Bound states of a network with eight attractive vertices and four leads

The wires are AB, BC, CD, CE, CF, EG, EH, FH, FI, GJ, JK, JL of length 1. Half-infinite leads start at C, D, E and J. A continuous ψ has the energy ∫ψ′² + Σαψ(vertex)², with α = −2 at B, C, H, J and L; α = −1 at D, G and I; α = 0 at A, E, F and K. Count the levels λ = −κ² below the continuum, and bound them.

Bounds on λ and κ are rounded outwards (lower ones down, upper ones up), and for the supersolution κ coth κℓ is rounded down and κ/sinh κℓ up. Percentages and factors come from the printed bounds, and are rounded up.

For given vertex values, named after the vertices, the least energy is approached with ψ linear on the wires and nearly constant on the leads:

A² + 2C² + 3E² + 3F² + G² + J² + K² − L² − 2AB − 2BC − 2CD − 2CE − 2CF − 2EG − 2EH − 2FH − 2FI − 2GJ − 2JK − 2JL
= (A − B)² − (B + C)² + (K − J)² − (L + J)² + (J − G)² + 3(C − D/3 − E/3 − F/3)² − (1/3)(D + E + F)² + 3(E − G/3 − H/3)² − (1/3)(G + H)² + 3(F − H/3 − I/3)² − (1/3)(H + I)².

With five negative squares, there are exactly five negative levels. Only eleven squares appear, so there is also a bounded solution at exactly zero energy.

Cutting every wire at its midpoint lowers all levels, and forcing ψ = 0 at a vertex's neighbours raises the lowest. Either way, each attractive vertex is left at the centre of a star, whose κ solves one equation.

vertex | cut star | pinned star
B, H | κ[2 tanh(κ/2)] = 2, κ ≤ 1.544 | unbound: Σ1/ℓ = 2 ≥ 2
C | κ[1 + 4 tanh(κ/2)] = 2, κ ≤ 0.796 | unbound: Σ1/ℓ = 4 ≥ 2
D | κ[1 + tanh(κ/2)] = 1, κ ≤ 0.739 | unbound: Σ1/ℓ = 1 ≥ 1
G | κ[2 tanh(κ/2)] = 1, κ ≤ 1.044 | unbound: Σ1/ℓ = 2 ≥ 1
I | κ[tanh(κ/2)] = 1, κ ≤ 1.544 | unbound: Σ1/ℓ = 1 ≥ 1
J | κ[1 + 3 tanh(κ/2)] = 2, κ ≤ 0.889 | unbound: Σ1/ℓ = 3 ≥ 2
L | κ[tanh(κ/2)] = 2, κ ≤ 2.4 | κ[coth(κ)] = 2, κ ≥ 1.91

So −5.76 ≤ λ₁ ≤ −3.64.

For given vertex values, the least energy plus κ²∫ψ² is a quadratic form. Its matrix Q has the diagonal α + κ×(leads) + Σκ coth κℓ and the off-diagonals −κ/sinh κℓ. At κ = 1.98, (κ coth κℓ, κ/sinh κℓ) is (2.056, 0.558) for ℓ = 1. Rounded down and applied to (1, 1, 1, 1, 1, 1, 1, 1, 1, 2, 1, 20), Q gives

A: 2.056×1 − 0.558×1 = 1.498
B: 2.112×1 − 0.558×(1 + 1) = 0.996
C: 8.204×1 − 0.558×(1 + 1 + 1 + 1) = 5.972
D: 3.036×1 − 0.558×1 = 2.478
E: 8.148×1 − 0.558×(1 + 1 + 1) = 6.474
F: 6.168×1 − 0.558×(1 + 1 + 1) = 4.494
G: 3.112×1 − 0.558×(1 + 2) = 1.438
H: 2.112×1 − 0.558×(1 + 1) = 0.996
I: 1.056×1 − 0.558×1 = 0.498
J: 6.148×2 − 0.558×(1 + 1 + 20) = 0.02
K: 2.056×1 − 0.558×2 = 0.94
L: 0.056×20 − 0.558×2 = 0.004

Such a positive vector with no negative row (a supersolution) makes Q positive semidefinite, so λ₁ ≥ −3.9204. In general Q has one negative pivot for each level below −κ². Take the pivots from A to L.

At κ = 1.976 they are 2.05, 1.95, 8.03, 2.99, 8.10, 6.12, 3.07, 2.02, 1.00, 6.03, 2.00, 0.00039, and at 1.975 the negative one is L's −0.00058, so −3.9046 ≤ λ₁ ≤ −3.9006.
At κ = 1.089 they are 1.37, 0.235, 1.65, 1.04, 4.61, 3.45, 1.58, 0.315, 0.0065, 1.77, 0.982, −1.17, and at 1.088 the negative ones are I's −0.0021 and L's −0.76, so −1.1860 ≤ λ₂ ≤ −1.1837.
At κ = 0.987 they are 1.31, 0.052, −9.92, 1.37, 4.97, 3.98, 1.46, 0.272, 0.0025, 1.21, 0.702, −1.82, and at 0.986 the negative ones are C's −10, J's −38 and L's −0.68, so −0.9742 ≤ λ₃ ≤ −0.9721.
At κ = 0.552 they are 1.10, −0.623, 4.40, 0.446, 3.55, 2.97, 0.942, −0.498, 0.024, −0.137, 7.68, 0.042, and at 0.551 the negative ones are B's −0.62, H's −0.50, J's −0.19 and L's −0.0050, so −0.3048 ≤ λ₄ ≤ −0.3036.
At κ = 0.26 they are 1.02, −0.911, 3.42, −0.0033, 28.1, 6.00, 0.883, 0.0074, −0.200, 0.235, −3.13, 0.379, and at 0.259 the negative ones are B's −0.91, D's −0.0047, H's −0.0081, I's −0.10 and K's −0.11, so −0.06760 ≤ λ₅ ≤ −0.06708.

Against those upper bounds, κ² of the deepest cut stars overstates the binding energies by at most 48%, a factor of 2.1, a factor of 2.5, a factor of 7.9 and a factor of 17, and the supersolution, with κ set just above the numerical ground state's, overstates the first by at most 0.51%.